A ring of 19 squares around 1/10 of a flux quantum

· · · A · · ·
· B C D E · ·
· F ○ G H I J
· K L M N O P
Q R S · · · ·

A flux f = 1/10 threads the hole ○, and the lettered unit squares are field-free, with Neumann walls. Bound the lowest eigenvalue λ₁ of the continuum magnetic Laplacian.

Bounds, including those on the difference between two levels, are rounded outwards (lower ones down, upper ones up). Gaps and that difference come from the printed bounds.

For an upper bound, let ψ have constant modulus, and let its phase change only across the strips from the hole to the outside: C and F of length 1; LS of length 2; GHIJ of length 4. They add like resistors, to Σ1/length = 11/4, so λ₁ ≤ (π/5)²/(19×11/4) ≤ 0.00756.

From below, split ψ into its means on the squares and a remainder, which costs at least π². That gives 1/λ₁ ≤ 1/a + 1/π², where a is the lowest level of the squares' graph Laplacian, with the phase π/5 on KL and RS. Less 0.00292, that matrix has these Gaussian pivots:

square | neighbours | diagonal | pivot
A | D | 0.99708 | 0.997
B | C F | 1.99708 | 1.997
C | B D | 1.99708 | 1.496
D | A C E G | 3.99708 | 2.326
E | D H | 1.99708 | 1.567
F | B K | 1.99708 | 1.267
G | D H M | 2.99708 | 2.423
H | E G I N | 3.99708 | 2.668
I | H J O | 2.99708 | 2.622
J | I P | 1.99708 | 1.616
K | F L R | 2.99708 | 2.190
L | K M S | 2.99708 | 2.540
M | G L N | 2.99708 | 2.034
N | H M O | 2.99708 | 1.789
O | I N P | 2.99708 | 1.663
P | J O | 1.99708 | 0.319
Q | R | 0.99708 | 0.997
R | K Q S | 2.99708 | 1.345
S | L R | 1.99708 | 1.7×10⁻⁵

All 19 are positive, so a > 0.00292 and λ₁ ≥ 0.00291. On Crouzeix–Raviart triangles of diameter h:

h | edges | Liu's bound | linear Ritz | gap/Ritz | time
1 | 128 | 0.00324 | 0.00433 | 25% | 10 ms
1/2 | 484 | 0.00351 | 0.00396 | 11% | 20 ms
1/4 | 1880 | 0.00363 | 0.00382 | 5.0% | 70 ms
1/8 | 7408 | 0.003689 | 0.003760 | 1.9% | 0.2 s

Given Liu's bound on a higher level, Lehmann–Goerisch with quartic elements encloses two.

f | graph bound | given | λ₁ | λ₂ | strips' bound
1/16 | 0.00113 | λ₃ ≥ 0.394 | 0.001463 to 0.001464 | 0.2018 to 0.2019 | π²/3344 ≤ 0.00296
1/10 | 0.00291 | λ₃ ≥ 0.393 | 0.003724 to 0.003725 | 0.1993 to 0.1994 | 4π²/5225 ≤ 0.00756
1/8 | 0.00453 | λ₃ ≥ 0.392 | 0.005785 to 0.005786 | 0.1969 to 0.1971 | π²/836 ≤ 0.0119
1/4 | 0.0172 | λ₃ ≥ 0.386 | 0.02192 to 0.02194 | 0.1786 to 0.1787 | π²/209 ≤ 0.0473
3/8 | 0.0345 | λ₃ ≥ 0.381 | 0.04356 to 0.04357 | 0.1543 to 0.1544 | 9π²/836 ≤ 0.107
7/16 | 0.0420 | λ₃ ≥ 0.379 | 0.05251 to 0.05253 | 0.1445 to 0.1446 | 49π²/3344 ≤ 0.145
1/2 | 0.0450 | λ₃ ≥ 0.379 | 0.05616 to 0.05617 | 0.1405 to 0.1406 | 4π²/209 ≤ 0.189

At f = 1/2 they avoid crossing by 0.0843 to 0.0845, and the lower quartic state has these probabilities, in percent and uncertified:

   ·    ·    ·  4.8    ·    ·    ·
   ·  0.3  1.8  4.8  6.5    ·    ·
   ·  0.3    ○  5.7  7.4  9.4 10.6
   ·  1.9  3.4  5.7  7.8  9.6 10.7
 3.0  2.9  3.4    ·    ·    ·    ·